Sums of squares for a spin-½ chain with XIZ, ZIX, XZ, ZX and YY terms

Each site n ∈ ℤ has a spin ½, with Pauli matrices Xₙ, Yₙ, Zₙ, and

H = Σₙ [−XₙZₙ₊₂ − ZₙXₙ₊₂ − XₙZₙ₊₁ − ZₙXₙ₊₁ − 1.5 YₙYₙ₊₁].

Bound the ground-state energy per site, e, by writing H as a constant plus squares.

Bounds are rounded outwards (lower ones down, upper ones up), but values after ≈ are rounded to the nearest. Gaps come from the printed numbers.

Term by term, e ≥ −5.5. Anticommuting terms do better, with a term shared among its translates where that helps: (−Z₁X₃ − 0.5X₁Z₂ − 0.5X₂Z₃)² = 1.5 and (−X₁Z₃ − Z₁X₂ − 1.5Y₂Y₃)² = 4.25, so e ≥ −√1.5 − √4.25 ≥ −3.287.

A square A†A has a nonnegative mean, and a Pauli string's lies in [−1, 1]. Write ≃ for equality once summed over translates.
A = 12 − 9Y₁Y₂ − 4X₂Z₃ + 3Y₂Y₃ − 4Z₂X₃ − 4X₁Z₃ − 4Z₁X₃ has A†A = 298 + 32X₁X₂ − 216Y₁Y₂ + 32Z₁Z₂ − 120X₂Z₃ + 104Y₂Y₃ − 120Z₂X₃ − 96X₁Z₃ − 22Y₁Y₃ − 96Z₁X₃ ≃ 298 + 32X₁X₂ − 120X₁Z₂ − 112Y₁Y₂ − 120Z₁X₂ + 32Z₁Z₂ − 96X₁Z₃ − 22Y₁Y₃ − 96Z₁X₃.
B = Y₁Y₂ + 4X₂Z₃ − 11Y₂Y₃ + 4Z₂X₃ − 5X₁Z₃ + 12Y₁Y₃ − 5Z₁X₃ has B†B = 348 − 40X₁X₂ − 264Y₁Y₂ − 40Z₁Z₂ − 88X₂Z₃ + 56Y₂Y₃ − 88Z₂X₃ − 120X₁Z₃ + 28Y₁Y₃ − 120Z₁X₃ ≃ 348 − 40X₁X₂ − 88X₁Z₂ − 208Y₁Y₂ − 88Z₁X₂ − 40Z₁Z₂ − 120X₁Z₃ + 28Y₁Y₃ − 120Z₁X₃.
The summand of H is then ≃ (1/192) A†A + (1/240) B†B − 1441/480 − (1/120) X₁Z₂ − (1/20) Y₁Y₂ − (1/120) Z₁X₂ − (1/480) Y₁Y₃, so e ≥ −1441/480 − 1/120 − 1/20 − 1/120 − 1/480 = −737/240 ≈ −3.0708.

A better choice:
C = 11 − 2X₂Z₃ − 4Y₂Y₃ − 2Z₂X₃ − 3X₃Z₄ − Y₃Y₄ − 3Z₃X₄ − 2X₁Z₃ − 2Z₁X₃ − 2X₃Z₅ − 2Z₃X₅ has C†C ≃ 180 + 20X₁X₂ − 88X₁Z₂ − 84Y₁Y₂ − 88Z₁X₂ + 20Z₁Z₂ + 12X₁X₃ − 88X₁Z₃ + 24Y₁Y₃ − 88Z₁X₃ + 12Z₁Z₃ + 20X₁X₄ + 20Z₁Z₄ + 8X₁X₅ + 8Z₁Z₅.
D = Y₁ + 6Y₂ − 5Y₃ − 2Y₄ − 7iX₂Z₃ + 7iZ₂X₃ − 3iX₃Z₄ + 3iZ₃X₄ − 4iX₁Z₃ + 4iZ₁X₃ − 4iX₃Z₅ + 4iZ₃X₅ has D†D ≃ 246 − 56X₁X₂ − 144Y₁Y₂ − 56Z₁Z₂ − 50X₁X₃ − 98Y₁Y₃ − 50Z₁Z₃ − 80X₁X₄ − 4Y₁Y₄ − 80Z₁Z₄ − 32X₁X₅ − 32Z₁Z₅.
E = Y₁ − Y₂ − iX₁Z₂ + iZ₁X₂ has E†E = 4 − 4X₁X₂ − 4Y₁Y₂ − 4Z₁Z₂.
The summand of H is then ≃ 0.01136 C†C + 0.00278 D†D + 0.018 E†E − 2.80068 + 0.00048 X₁X₂ − 0.00032 X₁Z₂ − 0.07344 Y₁Y₂ − 0.00032 Z₁X₂ + 0.00048 Z₁Z₂ + 0.00268 X₁X₃ − 0.00032 X₁Z₃ − 0.0002 Y₁Y₃ − 0.00032 Z₁X₃ + 0.00268 Z₁Z₃ − 0.0048 X₁X₄ + 0.01112 Y₁Y₄ − 0.0048 Z₁Z₄ − 0.00192 X₁X₅ − 0.00192 Z₁Z₅, so e ≥ −2.90648, after subtracting the sizes of the leftover strings.

Matrix-product states of bond dimension χ give e ≤ −2.499 (χ = 2), −2.553 (χ = 4) and −2.556 (χ = 8 to 32). From its unrounded means, the best has ⟨C†C⟩ = 17.7, ⟨D†D⟩ = 26 and ⟨E†E⟩ = 0.27. With their weights these contribute 0.201 + 0.072 + 0.005 = 0.278 to its excess of about 0.350 over −2.90648, and the leftover strings the rest. The best product state found has −2.000, which puts the correlation energy at about 0.556. Gaps to −2.556 below are fractions of that.

A semidefinite program finds the best squares built from all strings, of limited length, in a window of sites, with leftover terms of H bounded by their size:

most factors | most sites spanned | window | strings | e ≥ | gap | time
1 | 1 | 4 | 13 | −4.62501 | 372% | 0.02 s
1 | 1 | 12 | 37 | −4.62501 | 372% | 0.03 s
2 | 2 | 4 | 40 | −3.040 | 87% | 0.03 s
2 | 2 | 10 | 112 | −2.762 | 37% | 0.2 s
2 | 3 | 6 | 100 | −2.710 | 28% | 0.1 s
3 | 3 | 4 | 112 | −3.040 | 87% | 0.09 s
3 | 3 | 6 | 208 | −2.689 | 24% | 0.5 s
2 | 3 | 10 | 184 | −2.657 | 18% | 1 s
3 | 3 | 8 | 304 | −2.629 | 13% | 4 s
3 | 4 | 6 | 397 | −2.689 | 24% | 3 s

So −2.629 ≤ e ≤ −2.556. The lower bound comes from the row (3, 3, 8), by a separate certificate that is not printed.

uncertified mean | best row's optimum | trial state
XₙZₙ₊₂ | 0.425 | 0.422
ZₙXₙ₊₂ | 0.425 | 0.422
XₙZₙ₊₁ | 0.527 | 0.539
ZₙXₙ₊₁ | 0.527 | 0.539
YₙYₙ₊₁ | 0.483 | 0.423
XₙXₙ₊₁ | 0.228 | 0.255
ZₙZₙ₊₁ | 0.228 | 0.255
XₙXₙ₊₂ | 0.242 | 0.281
YₙYₙ₊₂ | 0.355 | 0.270